Weighted clusters for the spin-1/2 ring-exchange model on a bond-depleted triangular lattice, J = (1, 1, 0.2), K = 0.05

Spins 1/2 sit on an infinite triangular lattice with 1/4 of its bonds removed. Its 2D cell has four sites (A1, A2, B1, B2), and B1(0,−1) is B1 shifted by (0,−1) cells. Each cell's nine bonds form three symmetry classes:
class 1, J₁ = 1: A1–A2 (making dimers)
class 2, J₂ = 1: A1–B1, A1–B2, A2–B1, A2–B2 (making squares)
class 3, J₃ = 0.2: A1–B1(0,−1), A1–B2(−1,1), A2–B1(1,−1), A2–B2(0,1) (making squares)
H = Σ J Sᵢ·Sⱼ + K Σ R counts each bond once, with K = 0.05 and ħ = 1. Each cell has a term R on the rings A1–B1(0,−1)–A2(0,−1)–B2 and A1–B1–A2(−1,1)–B2(−1,1). It is the cyclic permutation of the four spins plus its inverse. Bound the ground-state energy per site, e.

Bounds are rounded outwards (lower ones down, upper ones up). Gaps and percentages come from the printed numbers.

Let c₁, c₂, c₃ be the means of ⟨S·S⟩ over each class and r that of ⟨R⟩ over the rings. Then e = 0.25 c₁ + c₂ + 0.2 c₃ + 0.025 r. One bond has S·S = −3/4, 1/4 at total spin 0, 1, with levels −0.75, 0.25 in classes 1 and 2; −0.15, 0.05 in class 3. R lies between −2 and 2. Term by term, e ≥ −(5/4) × 0.75 − 0.15 − (1/2) × 0.1 = −1.1375.

Any state bounds e from above. These repeat a unit along the given cell vectors, perhaps with commuting or disjoint gates on top, so that interval arithmetic can evaluate them on the infinite lattice.
optimized unit | repeated by | e ≤
four unentangled spins | (1,0) (0,1) | −0.2375 + 10⁻⁶
one 16-site cluster | (2,0) (0,2) | −0.4333
one 16-site cluster joined by three 4-site gates | (2,0) (0,2) | −0.4333

For Anderson's cluster bound, spread one cell's total couplings, 1 for c₁, 4 for c₂, 0.8 for c₃ and 0.1 for r, over the matching terms in a cluster, to make an operator W. Averaged over its symmetry copies, ⟨W⟩ = 4e in the ground state, so e ≥ λ/4 for its lowest eigenvalue λ. The weights can be tuned, and other terms added with weights that cancel over equivalent places, since neither changes that average. These are six of 49 clusters tried with tuned weights, each the best trade-off of bound and simplicity in its size range, except IV, picked as a weaker contrast:
I, a class-2 bond with four of its six neighbours and one further site: A1, B1, A2, B2, B2(−1,1), A2(−1,1), B2(0,1)
II, a class-2 bond with five of its six neighbours and two further sites: A1, B1, A2, B2, B2(−1,1), A2(−1,1), A1(0,1), B2(0,1), A1(−1,1)
III, B1 with its four neighbours and five further sites: B1, A1, A2, B2, A1(0,1), A2(−1,1), B2(0,1), B2(−1,1), A2(0,1), A1(−1,1)
IV, a triangle with six of its seven neighbours and two further sites: A1, A2, B1, B2(0,1), B2(−1,1), A1(0,1), A2(−1,1), B1(0,−1), B1(1,−1), A1(1,0), A2(−1,0)
V, B1 with its four neighbours and eight further sites: B1, A1, A2, B2, A1(0,1), A2(−1,1), B2(−1,2), B2(0,1), B2(−1,1), A2(0,1), A1(−1,1), B1(0,1), B1(−1,1)
VI, a class-1 bond with its six neighbours and eight further sites: A1, A2, B1, B2, B1(0,−1), B2(0,1), B1(1,−1), B2(−1,1), A1(0,1), A2(0,−1), A1(1,−1), A2(−1,1), A1(0,−1), A2(0,1), A1(−1,1), A2(1,−1)

The table has certified lower bounds on e, with the number of free weights in brackets. The gap is from a row's best bound to the best trial state's energy, relative to 0.4396, that state's depth below the infinite-temperature energy 0.00625.
cluster | sites | bonds by class | equal weights | tuned weights | added pair terms | added four-site terms | gap | seconds
I | 7 | 1+5+3 | −0.4885 | −0.4472 (6) | −0.4470 (9) | −0.4456 (29) | 2.8% | <0.1
II | 9 | 2+7+4 | −0.4788 | −0.4428 (11) | −0.4417 (20) | −0.4414 (137) | 1.8% | 2
III | 10 | 3+8+4 | −0.4495 | −0.4416 (5) | −0.4414 (7) | −0.4412 (25) | 1.8% | 0.3
IV | 11 | 1+4+10 | −0.6104 | −0.4565 (5) | −0.4540 (11) | −0.4531 (77) | 4.5% | 2
V | 13 | 3+12+6 | −0.4467 | −0.4401 (8) | −0.4399 (20) | not run | 1.5% | 2
VI | 16 | 5+12+8 | −0.4466 | −0.4379 (4) | −0.4378 (8) | not run | 1.0% | 15
On VI, tuned weights close 65% of the gap from −0.4466 and added pair terms 0.75%. The 10 sites of III beat the 11 of IV by 0.0119.

Number the sites of V from 1 to 13. Each row's terms share its weight evenly.
for | terms | equal weight | mean in a ground state of that W | tuned weight
c₁ | 2–3 | 1/3 | 0.233 | 0.602
c₁ | 5–10, 6–11 | 2/3 | 0.214 | 0.398
c₂ | 1–2, 1–3 | 2/3 | −0.475 | 1.78
c₂ | 2–4, 3–4 | 2/3 | −0.485 | 0.979
c₂ | 5–8, 6–9 | 2/3 | −0.381 | 0.596
c₂ | 5–12, 6–13 | 2/3 | −0.514 | 0.361
c₂ | 8–10, 9–11 | 2/3 | −0.554 | 0.193
c₂ | 10–12, 11–13 | 2/3 | −0.423 | 0.091
c₃ | 1–5, 1–6 | 4/15 | −0.092 | 0.443
c₃ | 2–9, 3–8 | 4/15 | −0.090 | 0.285
c₃ | 5–7, 6–7 | 4/15 | −0.229 | 0.072
r | 2–1–6–9, 5–1–3–8 | 0.1 | −0.085 | 0.1
Equal weights let c₂ be −0.554 on 8–10 but −0.381 on the equivalent 5–8. Tuning gives these two terms the weights 0.097 and 0.30, and both means become −0.487 in a mixture of the tuned W's lowest states. For total Sᶻ = 1/2, 3/2, 5/2, 7/2, 9/2, W's lowest levels are −1.7605, −1.7605, −1.7605, −1.3760, −0.9340, and no other sector goes below the least of them. With these rounded weights, interval Cholesky factorization proves W ≥ −1.7605, so e ≥ −0.4402. The table's −0.4401 comes from a separate certificate, with the weights tuned to seven decimals.

That optimum still tells apart operators that the lattice makes equivalent. Added terms equalize the set below, the best of up to four tried, using two of the twelve further free weights.
added terms | mean beforehand | weight
S·S on 1–12, 1–13 | 0.068 | −0.117
S·S on 4–8, 4–9 | 0.077 | 0.122
S·S on 7–8, 7–9 | 0.068 | −0.005
The twelve earlier weights are now 0.629, 0.371, 2.083, 0.792, 0.511, 0.348, 0.145, 0.121, 0.418, 0.321, 0.061, 0.1. With this rounding, W ≥ −1.7598, so e ≥ −0.4400, a gain of 0.0002. The table's −0.4399 comes from a separate certificate, with all 20 free weights tuned to seven decimals.

The best lower bound is the table's entry for VI with added pair terms, whose certificate isn't printed. So −0.4378 ≤ e ≤ −0.4333, which is 0.1958 to 0.2003 below the unentangled state's −0.2375. Diagonalizing 20 sites with periods (2,−3) (1,1) gives an uncertified −0.4361.
uncertified mean | optimum of cluster VI | best trial state | difference × coefficient in e
c₁ | 0.2451 | 0.2481 | 0.0008
c₂ | −0.4904 | −0.4972 | −0.0068
c₃ | −0.0695 | −0.0214 | 0.0096
r | 0.2138 | 0.2423 | 0.0007
The last column adds up to 0.0043, which differs from cluster VI's gap of 0.0045 owing to rounding.

Retuning cluster V, without added terms, at other values of K gives these bounds, beside its uncertified means:
K | e ≥ | c₁ | c₂ | c₃ | r
−0.55 | −0.7358 | −0.01 | −0.31 | −0.15 | 1.41
−0.35 | −0.6030 | 0.07 | −0.37 | −0.15 | 1.23
−0.15 | −0.4953 | 0.19 | −0.45 | −0.14 | 0.88
0.25 | −0.5051 | −0.03 | −0.32 | −0.13 | −1.25
0.45 | −0.6397 | −0.08 | −0.27 | −0.16 | −1.40
0.85 | −0.9276 | −0.10 | −0.25 | −0.17 | −1.46
Used as a trial state at another K, the original ground state has energy e + (0.5 r)(K − 0.05), which can't be below that row's bound. Since e ≤ −0.4333, K = 0.25 gives r ≥ (−0.5051 + 0.4333)/0.1 ≥ −0.718 and K = −0.15 gives r ≤ (−0.4953 + 0.4333)/(−0.1) ≤ 0.620.